Quenched free energy of a disordered gas of trimers on a chain

Rods cover three consecutive sites of an infinite chain without overlapping. A step adds a site, with weight u if a rod starts there or v if it is empty. Steps are independently of type A with (u, v) = (3, 1) or B with (u, v) = (1, 3), with probabilities 3/4 and 1/4. Bound γ = lim ⟨ln Z⟩/N = −βf per step.

Bounds are rounded outwards (lower ones down, upper ones up), and the gaps between them come from the printed numbers.

The state is how many further sites are already covered, 0, 1 or 2. From the old state (row) to the new (column), the transfer matrices are A = [1 0 3; 1 0 0; 0 1 0] and B = [3 0 1; 1 0 0; 0 1 0].

By Jensen, averaging Z itself bounds γ from above: (3/4)A + (1/4)B = [3 0 5; 2 0 0; 0 2 0]/2 has the characteristic polynomial 2λ³ − 3λ² − 5 and top eigenvalue 2.07862, so γ ≤ 0.7318. Multiplying each type's matrix by some c > 0 only adds ⟨ln c⟩ to γ, but can improve this annealed bound (Morita). Annealing shifts the types' frequencies to 0.661 and 0.339, and c = (3, 2) counters that. It gives [15 0 29; 11 0 0; 0 11 0]/4, with eigenvalue 5.5378, and subtracting (3/4) ln 3 + (1/4) ln 2 leaves γ ≤ 0.7144. Such weights on runs of 2, 3 and 4 steps give 0.71396, 0.71390 and 0.713773. From below, ln Z is convex in the entries' logarithms, so each entry may be replaced by its geometric mean: [1.316 0 2.280; 1 0 0; 0 1 0] has eigenvalue 1.9288, and γ ≥ 0.6568.

End the product of matrices with the column e = (4, 2, 1), which doesn't change γ. A step M after the k steps W multiplies Z by a weighted mean of the ratios of WMe's components to We's, whatever came earlier. So the mean logarithms of the least and greatest ratio bound γ.
k = 0: Ae = (7, 4, 2): 7/4 to 2; Be = (13, 4, 2): 2 to 13/4. So (3/4) ln(7/4) + (1/4) ln 2 ≤ γ ≤ (3/4) ln 2 + (1/4) ln(13/4), or 0.592 ≤ γ ≤ 0.815.
k = 1: AAe = (13, 7, 4): 7/4 to 2; ABe = (19, 13, 4): 2 to 13/4; BAe = (23, 7, 4): 7/4 to 2; BBe = (41, 13, 4): 2 to 13/4. So (3/4) ln(7/4) + (1/4) ln 2 ≤ γ ≤ (3/4) ln 2 + (1/4) ln(13/4), or 0.592 ≤ γ ≤ 0.815.
k = 2: AAAe = (25, 13, 7): 7/4 to 25/13; AABe = (31, 19, 13): 31/13 to 13/4; ABAe = (35, 23, 7): 7/4 to 35/19; ABBe = (53, 41, 13): 53/19 to 13/4; BAAe = (43, 13, 7): 7/4 to 43/23; BABe = (61, 19, 13): 61/23 to 13/4; BBAe = (73, 23, 7): 7/4 to 73/41; BBBe = (127, 41, 13): 127/41 to 13/4. So 0.653 ≤ γ ≤ 0.772.
k = 3: AAAAe = (46, 25, 13): 46/25 to 25/13; AAABe = (70, 31, 19): 31/13 to 14/5; AABAe = (56, 35, 23): 23/13 to 35/19; AABBe = (92, 53, 41): 53/19 to 41/13; ABAAe = (64, 43, 13): 64/35 to 43/23; ABABe = (100, 61, 19): 61/23 to 20/7; ABBAe = (94, 73, 23): 23/13 to 73/41; ABBBe = (166, 127, 41): 127/41 to 41/13; BAAAe = (82, 25, 13): 13/7 to 25/13; BAABe = (106, 31, 19): 31/13 to 19/7; BABAe = (112, 35, 23): 23/13 to 35/19; BABBe = (172, 53, 41): 53/19 to 41/13; BBAAe = (136, 43, 13): 13/7 to 43/23; BBABe = (196, 61, 19): 61/23 to 19/7; BBBAe = (226, 73, 23): 23/13 to 73/41; BBBBe = (394, 127, 41): 127/41 to 41/13. So 0.684 ≤ γ ≤ 0.741.

Gaps are relative to the plain annealed bound's excess over the last row's midpoint, 0.0181.
k | sequences | γ ≥ | γ ≤ | gap | time
3 | 16 | 0.684 | 0.741 | 315% | <0.01 s
4 | 32 | 0.688 | 0.737 | 271% | <0.01 s
5 | 64 | 0.704 | 0.724 | 110% | <0.01 s
6 | 128 | 0.706 | 0.722 | 88% | <0.01 s
7 | 256 | 0.7091 | 0.7181 | 50% | <0.01 s
8 | 512 | 0.7115 | 0.7160 | 25% | <0.01 s
10 | 2,048 | 0.7129 | 0.7146 | 9.4% | 0.01 s
12 | 8,192 | 0.71343 | 0.71409 | 3.6% | 0.05 s
14 | 32,768 | 0.71362 | 0.71388 | 1.4% | 0.2 s
16 | 131,072 | 0.713708 | 0.713792 | 0.46% | 0.9 s
18 | 524,288 | 0.713735 | 0.713763 | 0.15% | 3 s

The periodic chain AABA = [9 1 18; 6 1 9; 3 1 9] grows at 0.7136 per step, below γ. Long pure stretches, with eigenvalues 1.8637 and 3.1038, give 0.7501, above γ.